Stability against breakup of charges (+3, +2, −2, −3) of masses (1, 1, 1, 1) in a plane

Four point charges move in a continuous plane, with H = Σ pᵢ²/2mᵢ + Σᵢ<ⱼ qᵢqⱼ/rᵢⱼ and ħ = 1. Particles 1 to 4 have charges +3, +2, −2, −3 and masses 1, 1, 1, 1. E is the bottom of the spectrum, at zero total momentum. Labels such as 13 name groups of particles. Is there a bound state, and by how much?

All bounds are rounded outwards (lower ones down, upper ones up), with T and the required −V rounded up. Percentages come from the printed numbers and, except the first trial function's, are rounded down.

By the HVZ theorem the continuum starts at the lowest breakup into two fragments. A trial energy proves binding only against lower bounds on those. A fragment with no attraction counts as 0, and a pair with attraction −g/r and ν = 1/mᵢ + 1/mⱼ has −2g²/ν. Triples are bounded below by a verified local energy (Barta) or by their pairs. Upper bounds come from Gaussians or from their own breakups. Rounded outwards:
13, 24: g = 6, ν = 2, energy −36
14: g = 9, ν = 2, energy −81
23: g = 4, ν = 2, energy −16
123, 234: [−36.054, −36.000], not shown to be below its pair 13
124, 134: [−81.647, −81.275], at least 0.33% below its pair 14

The breakups, up to symmetry, are:
fragments | their charges | energy
14 + 23 | 0, 0 | −97
124 + 3 | +2, −2 | [−81.647, −81.275]
13 + 24 | +1, −1 | −72
123 + 4 | +3, −3 | [−36.054, −36.000]
12 + 34 | +5, −5 | 0
The lowest is 14 + 23.

A first trial function is exp(−Σ aᵢⱼrᵢⱼ²), with a₁₃ = a₂₄ = 0.095, a₁₄ = 32, a₂₃ = 6.2 and the rest zero. Its kinetic energy is Σaν ≈ (2 × 0.095 × 2 + 32 × 2 + 6.2 × 2) ≈ 76.8. Each ⟨1/r⟩ is √(2π/Ω), where Ω is the pair's resistance in a network of conductances aᵢⱼ: Ω₁₂ = Ω₃₄ = 5.311, Ω₁₃ = Ω₂₄ = 5.311, Ω₁₄ = 0.03120, Ω₂₃ = 0.1601. The potential energy is 12 × 1.088 − 12 × 1.088 − 9 × 14.19 − 4 × 6.265 ≈ −152.8. The total, about −76.0, is 22% short of −97.000.

Sums of such Gaussians, symmetrized and with every aᵢⱼ locally optimized as a random search adds terms, under a growing cap on their widths, give in ball arithmetic the upper bounds U. Margins are relative, and rounded down.
Gaussians | U | margin below −97.000 | seconds
1 | −76.1 | −21.6% | 0.07
3 | −91.9 | −5.26% | 0.3
8 | −96.4 | −0.619% | 0.7
20 | −99.344 | 2.41% | 1.4
60 | −99.893 | 2.98% | 3.0
200 | −99.936 | 3.02% | 12

U first passes −97.000 with 20 Gaussians. The system is bound, by at least 2.93. A separate splitting of H into triples gives E ≥ −112.32, so the binding energy is at most 15.4.

In the last trial state (⟨1/r⟩ is rounded so as to raise the energy, and ⟨r⟩ is uncertified):
pairs | qᵢqⱼ | ⟨1/r⟩ | ⟨r⟩ | ⟨r⟩ of the pair alone
12, 34 | +6 | 4.8308 | 0.346 | –
13, 24 | −6 | 6.5900 | 0.327 | 0.167
14 | −9 | 16.487 | 0.127 | 0.111
23 | −4 | 7.5930 | 0.253 | 0.250
Its potential energy is thus V ≤ −199.86, and its kinetic energy is found to be T ≤ 38.869/m₁ + 11.100/m₂ + 11.100/m₃ + 38.869/m₄. For other masses the same state, best dilated, gives E ≤ −V²/(4T). That proves binding if it's below each breakup whose fragments don't have opposite charges, since a 1/r tail binds any that do. For example:
change | T | E ≤ | those breakups ≥ | verdict
m₁ × 0.5 | 138.81 | −71.94 | −70.00 (14 + 23) | bound
m₁ × 0.9 | 104.26 | −95.77 | −92.74 (14 + 23) | bound
m₁ × 1.1 | 96.405 | −103.58 | −100.86 (14 + 23) | bound
m₁ × 2 | 80.504 | −124.04 | −124.00 (14 + 23) | bound
m₂ × 0.5 | 111.04 | −89.93 | −91.67 (14 + 23) | undecided
m₂ × 0.9 | 101.18 | −98.69 | −96.16 (14 + 23) | bound
m₂ × 1.1 | 98.929 | −100.94 | −97.77 (14 + 23) | bound
m₂ × 2 | 94.388 | −105.79 | −102.34 (14 + 23) | bound
At the original masses it's enough that −V ≥ 196.92 > √(4 × 99.938 × 97.000). The repulsions add up to at most 57.97 and can only raise thresholds, so they could all be 5.0% stronger.